A decomino in the magnetic field B = 2

■ ■ ■ ·
■ ■ ■ ·
■ ■ ■ ■

These unit squares have the origin at the picture's lower left corner. Bound the lowest eigenvalue λ₁ of the continuum (−i∇ − A)², with curl A = B and hard walls.

Bounds, including that on |A|, are rounded outwards (lower ones down, upper ones up). Percentages come from the printed bounds.

The flux is 2×10/2π = 3.18 quanta. Take A = B(−0.6y + 0.9, 0.4x − 0.8).

hull corner | A/B | squared
(0, 0) | (0.9, −0.8) | 1.45
(4, 0) | (0.9, 0.8) | 1.45
(4, 1) | (0.3, 0.8) | 0.73
(3, 3) | (−0.9, 0.4) | 0.97
(0, 3) | (−0.9, −0.8) | 1.45

So |A| ≤ 1.21B, and by the triangle inequality no √λₙ moves faster than 1.21 per unit of B. If the bound so carried for level n exceeds Ritz value n − 1, Lehmann–Goerisch restores tight lower bounds below n. Each step thus spends at least one level. At B = 0, where Lehmann–Goerisch starts the chain from Liu's bound on a higher level, 2.1712 ≤ λ₁ ≤ 2.1713. Each row carries one bound to the next field, checks it against the Ritz value below it, and encloses λ₁ there.

at the old B | new B | carried bound | Ritz | λ₁
λ₂₂ ≥ 35.31 | 0.08 | (√35.31 − 0.0968)² ≥ 34.16 | λ₂₁ ≤ 33.52 | 2.172 to 2.173
λ₂₁ ≥ 33.27 | 0.14 | (√33.27 − 0.0726)² ≥ 32.43 | λ₂₀ ≤ 31.62 | 2.174 to 2.175
λ₂₀ ≥ 31.38 | 0.18 | (√31.38 − 0.0484)² ≥ 30.84 | λ₁₉ ≤ 30.30 | 2.175 to 2.176
λ₁₉ ≥ 30.06 | 0.24 | (√30.06 − 0.0726)² ≥ 29.26 | λ₁₈ ≤ 28.54 | 2.179 to 2.180
λ₁₇ ≥ 28.09 | 0.28 | (√28.09 − 0.0484)² ≥ 27.57 | λ₁₆ ≤ 27.21 | 2.182 to 2.183
λ₁₆ ≥ 27.07 | 0.38 | (√27.07 − 0.121)² ≥ 25.82 | λ₁₅ ≤ 25.61 | 2.192 to 2.193
λ₁₅ ≥ 25.46 | 0.58 | (√25.46 − 0.242)² ≥ 23.07 | λ₁₄ ≤ 22.73 | 2.219 to 2.220
λ₁₄ ≥ 22.66 | 0.68 | (√22.66 − 0.121)² ≥ 21.52 | λ₁₃ ≤ 21.44 | 2.237 to 2.239
λ₁₃ ≥ 21.25 | 0.84 | (√21.25 − 0.1936)² ≥ 19.50 | λ₁₂ ≤ 19.37 | 2.272 to 2.273
λ₁₁ ≥ 19.08 | 0.94 | (√19.08 − 0.121)² ≥ 18.03 | λ₁₀ ≤ 17.93 | 2.298 to 2.299
λ₁₀ ≥ 17.87 | 1.1 | (√17.87 − 0.1936)² ≥ 16.27 | λ₉ ≤ 16.05 | 2.344 to 2.345
λ₉ ≥ 16.02 | 1.32 | (√16.02 − 0.2662)² ≥ 13.95 | λ₈ ≤ 13.75 | 2.419 to 2.420
λ₈ ≥ 13.72 | 1.4 | (√13.72 − 0.0968)² ≥ 13.01 | λ₇ ≤ 12.91 | 2.449 to 2.450
λ₇ ≥ 12.88 | 1.58 | (√12.88 − 0.2178)² ≥ 11.36 | λ₆ ≤ 11.24 | 2.524 to 2.525
λ₆ ≥ 11.22 | 1.68 | (√11.22 − 0.121)² ≥ 10.42 | λ₅ ≤ 10.28 | 2.569 to 2.570
λ₅ ≥ 10.23 | 1.98 | (√10.23 − 0.363)² ≥ 8.039 | λ₄ ≤ 7.912 | 2.718 to 2.719
λ₄ ≥ 7.903 | 2 | (√7.903 − 0.0242)² ≥ 7.767 | λ₃ ≤ 6.689 | 2.72866 to 2.72871

After 17 steps with 756 quintic functions (3.5 s), 2.72866 ≤ λ₁ ≤ 2.72871, a width of 0.0090% of the magnetic shift, which is about 2.72871 − 2.1712 = 0.55751. Also 4.333 ≤ λ₂ ≤ 4.334 and 6.687 ≤ λ₃ ≤ 6.689. The Landau bound λ₁ ≥ B reaches 73% of λ₁, and the diamagnetic bound, which is the field-free 2.1712, reaches 80%. Uncertified, the field-free state has the position covariance C ≈ [0.303, −0.008; −0.008, 0.297], so its shift B² det C/tr C ≈ 0.600 in the best linear gauge is 1.08 times the true one.